Weighted clusters for the spin-1 Heisenberg model on the octahedral lattice

Spins 1 sit on the infinite octahedral lattice (corner-sharing octahedra, as the anions of a cubic perovskite). Its 3D cell has three sites (A1 to A3), and A2(−1,0,0) is A2 shifted by (−1,0,0) cells. Each cell's twelve bonds are equivalent, with J = 1: A1–A2, A1–A2(−1,0,0), A1–A2(0,0,1), A1–A2(−1,0,1), A1–A3, A1–A3(−1,0,0), A1–A3(0,1,0), A1–A3(−1,1,0), A2–A3, A2–A3(0,1,0), A2–A3(0,0,−1), A2–A3(0,1,−1).
H = Σ J Sᵢ·Sⱼ counts each bond once, with ħ = 1. Bound the ground-state energy per site, e.

Bounds are rounded outwards (lower ones down, upper ones up), and a tiny safety margin can shift even round values. Gaps and percentages come from the printed numbers.

Let c be the mean of ⟨S·S⟩ over the bonds. Then e = 4c. Adding angular momenta shows 3c ≥ −3 on a triangle (A1, A2, A3). Multiplying by 4/3 gives e ≥ −4.0000.

Any state bounds e from above. These repeat a unit along the given cell vectors, perhaps with commuting or disjoint gates on top, so that interval arithmetic can evaluate them on the infinite lattice.
optimized unit | repeated by | e ≤
three unentangled spins | (1,0,0) (0,1,0) (0,0,1) | −2 + 10⁻⁶
three spins with 12 commuting gates exp(−iθSᶻSᶻ), one a bond, in local axes | (1,0,0) (0,1,0) (0,0,1) | −2.2577
one 6-site cluster | (1,1,0) (1,0,1) (0,1,1) | −2.1471
two 6-site clusters joined by four 3-site gates | (1,1,−2) (1,0,1) (0,1,1) | −2.2265

For Anderson's cluster bound, spread one cell's total coupling, 12 for c, over the matching terms in a cluster, to make an operator W. Averaged over its symmetry copies, ⟨W⟩ = 3e in the ground state, so e ≥ λ/3 for its lowest eigenvalue λ. The weights can be tuned, and other terms added with weights that cancel over equivalent places, since neither changes that average. These are six of 36 clusters tried with tuned weights, each the best trade-off of bound and simplicity in its size range, except II, picked as a weaker contrast:
I, a bond with two of its twelve neighbours: A1, A2, A3, A3(0,1,0)
II, a square: A1, A2, A1(0,0,−1), A2(−1,0,0)
III, A1 with four of its eight neighbours: A1, A2(−1,0,0), A3(−1,0,0), A3(−1,1,0), A2(−1,0,1)
IV, a triangle with four of its 15 neighbours: A1, A2, A3, A1(1,0,0), A3(0,1,0), A1(0,0,−1), A3(0,0,−1)
V, A1 with seven of its eight neighbours: A1, A2(−1,0,0), A3(−1,0,0), A3(−1,1,0), A2(−1,0,1), A2, A3, A3(0,1,0)
VI, A1 with its eight neighbours: A1, A2, A3, A2(−1,0,0), A2(0,0,1), A3(−1,0,0), A3(0,1,0), A2(−1,0,1), A3(−1,1,0)

The table has certified lower bounds on e, with the number of free weights in brackets. The gap is from a row's best bound to the best trial state's energy, relative to that energy's magnitude, 2.2577.
cluster | sites | bonds | equal weights | tuned weights | added pair terms | added four-site terms | gap | seconds
I | 4 | 5 | −4.0001 | −3.2728 (1) | −3.1324 (2) | none free | 39% | <0.1
II | 4 | 4 | −6.0001 | none free | none free | none free | 166% | <0.1
III | 5 | 8 | −3.5001 | −3.0001 (1) | −3.0001 (2) | none free | 33% | 0.3
IV | 7 | 11 | −3.2728 | −2.8031 (6) | −2.7523 (14) | −2.7446 (37) | 22% | 0.9
V | 8 | 13 | −3.3847 | −2.7182 (7) | −2.6789 (26) | −2.6404 (101) | 17% | 9
VI | 9 | 16 | −3.2501 | −2.6251 (1) | −2.6174 (2) | not run | 16% | 2
On VI, tuned weights close 63% of the gap from −3.2501 and added pair terms 0.78%.

Number the sites of VI from 1 to 9. Each row's terms share its weight evenly.
for | terms | equal weight | mean in a ground state of that W | tuned weight
c | 1–2, 1–3, 1–4, 1–5, 1–6, 1–7, 1–8, 1–9 | 6 | −0.292 | 9
c | 2–3, 2–7, 3–5, 4–6, 4–9, 5–7, 6–8, 8–9 | 6 | −1.333 | 3
Equal weights let c be −1.333 on 2–3 but −0.292 on the equivalent 1–2. Tuning gives these two terms the weights 0.38 and 1.1, and both means become −0.656 in a mixture of the tuned W's lowest states. For total Sᶻ = 3, 4, 5, 6, 7, W's lowest levels are −7.8750, −7.8750, −7.8750, −7.5000, −7.1250, and no other sector goes below the least of them. With these rounded weights, interval Cholesky factorization proves W ≥ −7.8751, so e ≥ −2.6251.

That optimum still tells apart operators that the lattice makes equivalent. Added terms equalize the set below.
added terms | mean beforehand | weight
(S·S)² on 1–2, 1–3, 1–4, 1–5, 1–6, 1–7, 1–8, 1–9 | 1.610 | 0.45
(S·S)² on 2–3, 2–7, 3–5, 4–6, 4–9, 5–7, 6–8, 8–9 | 1.510 | −0.45
The two earlier weights are now 9.4, 2.6. With this rounding, W ≥ −7.8523, so e ≥ −2.6175, a gain of 0.0076. The table's −2.6174 comes from a separate certificate, with the weights tuned to seven decimals.

The best lower bound is the table's entry for VI with added pair terms, whose certificate isn't printed. So −2.6174 ≤ e ≤ −2.2577, which is 0.2577 to 0.6174 below the unentangled state's −2. Diagonalizing 12 sites with periods (1,1,1) (1,1,−1) (1,−1,1) gives an uncertified −2.5000.